Three polarized electrons on a sphere around a monopole

Three polarized electrons move on a continuous sphere of radius R = 2 bohr, pierced evenly by nine flux quanta (all Landau levels, no Zeeman term). In units of R and ħ²/mR², and with kinetic momenta π, H = Σ½πᵢ² + ΣV over three pairs, with V = 2/r along the chord r. E is the lowest level with L = 13/2.

Bounds are rounded outwards (lower ones down, upper ones up). Gaps come from the printed numbers.

Shells l = 9/2, 11/2, 13/2, 15/2, … have energies 2.25, 7.75, 14.25, 21.75, … This symmetry first occurs in the configuration (9/2)³, and has 1, 4, 5, 5, 1, 10, 4, … multiplets at kinetic energies 6.75, 12.25, 17.75, 18.75, 23.25, 24.25, 26.25, … So r ≤ 2 gives E ≥ 6.75 + 3 × 1 = 9.75.

In Legendre polynomials 1/r = ΣPₖ and r = 4/3 − (4/5)P₁ − (4/21)P₂ − (4/45)P₃ − (4/77)P₄ − … By exchange symmetry and angular momentum J, that state and the first of some other symmetries have these numbers of pairs.
pair | J | ⟨1/r⟩ = ⟨P₀⟩ + ⟨P₁⟩ + … | ⟨r⟩ | L = 13/2 | L = 11/2 | L = 15/2 | L = 7/2
(9/2)², antisymmetric | 2 | 1 − 87/121 + 43/121 − 161/1573 + 3/1573 + … = 1932/3553 | 1.8495 | 10/11 | 17/33 | 0 | 52/33
(9/2)², antisymmetric | 4 | 1 − 59/121 + 1/121 + 2429/20449 − 1051/20449 + … ≈ 0.59232 | 1.7138 | 27/143 | 170/143 | 57/143 | 60/143
(9/2)², antisymmetric | 6 | 1 − 15/121 − 32/121 + 1120/20449 + 984/20449 + … ≈ 0.70436 | 1.4758 | 17/22 | 56/165 | 21/11 | 1/165
(9/2)², antisymmetric | 8 | 1 + 45/121 − 12/121 − 2940/20449 − 1116/20449 + … ≈ 1.0634 | 1.0707 | 323/286 | 684/715 | 9/13 | 714/715
For L = 13/2, first order is 6.75 + 2 × (0.4943 + 0.1118 + 0.5443 + 1.2010), so E ≤ 11.453. Bazley's V ≥ Π(ΠV⁻¹Π)⁻¹Π, with Π projecting on this configuration, puts 1/⟨r⟩ for ⟨1/r⟩, giving 6.75 + 2 × (0.4915 + 0.1102 + 0.5236 + 1.0548) ≈ 11.110. The untouched levels start at 12.25, so E ≥ 11.110.

Projecting V + c on all products under a kinetic cut leaves the others above cut − 3c. For example 1/(V + 16.1) ≈ 0.0558 − 0.00492P₁ − 0.00404P₂ − 0.00342P₃ − … Against Rayleigh–Ritz there, relative to the Coulomb shift 4.61:
cut | multiplets | c | lower | upper | gap | time
17.75 | 5 | 2.1 | 11.313 | 11.383 | 1.5% | 30 ms
24.25 | 16 | 4.2 | 11.339 | 11.363 | 0.52% | 60 ms
31.75 | 41 | 6.7 | 11.3487 | 11.3581 | 0.20% | 0.16 s
43.75 | 87 | 10.7 | 11.3521 | 11.3567 | 0.10% | 0.32 s
59.75 | 192 | 16.1 | 11.3537 | 11.3560 | 0.050% | 1.7 s
At the last cut c = 0 would give 11.3488. Altogether 11.3537 ≤ E ≤ 11.3560. In the trial state's main configurations, the projected (and trial) state has weight 0.987 (0.987) in (9/2)³, 0.011 (0.011) in (9/2)²(11/2) and 0.001 (0.001) in (9/2)(11/2)², and its pairs average P₁ ≈ −0.173 (−0.173), P₂ ≈ −0.003 (−0.004) and P₃ ≈ −0.080 (−0.080).

The same method encloses those other symmetries' lowest levels.
symmetry | first in | first order | lowest level | against E
L = 11/2 | (9/2)³ | 6.75 + 2 × (0.2801 + 0.7042 + 0.2391 + 1.0173) ≈ 11.231 | [11.1391, 11.1426] | 0.2111 to 0.2169 below
L = 15/2 | (9/2)³ | 6.75 + 2 × (0.2361 + 1.3447 + 0.7362) ≈ 11.384 | [11.2875, 11.2894] | 0.0643 to 0.0685 below
L = 7/2 | (9/2)³ | 6.75 + 2 × (0.8568 + 0.2485 + 0.0043 + 1.0619) ≈ 11.093 | [11.0047, 11.0085] | 0.3452 to 0.3513 below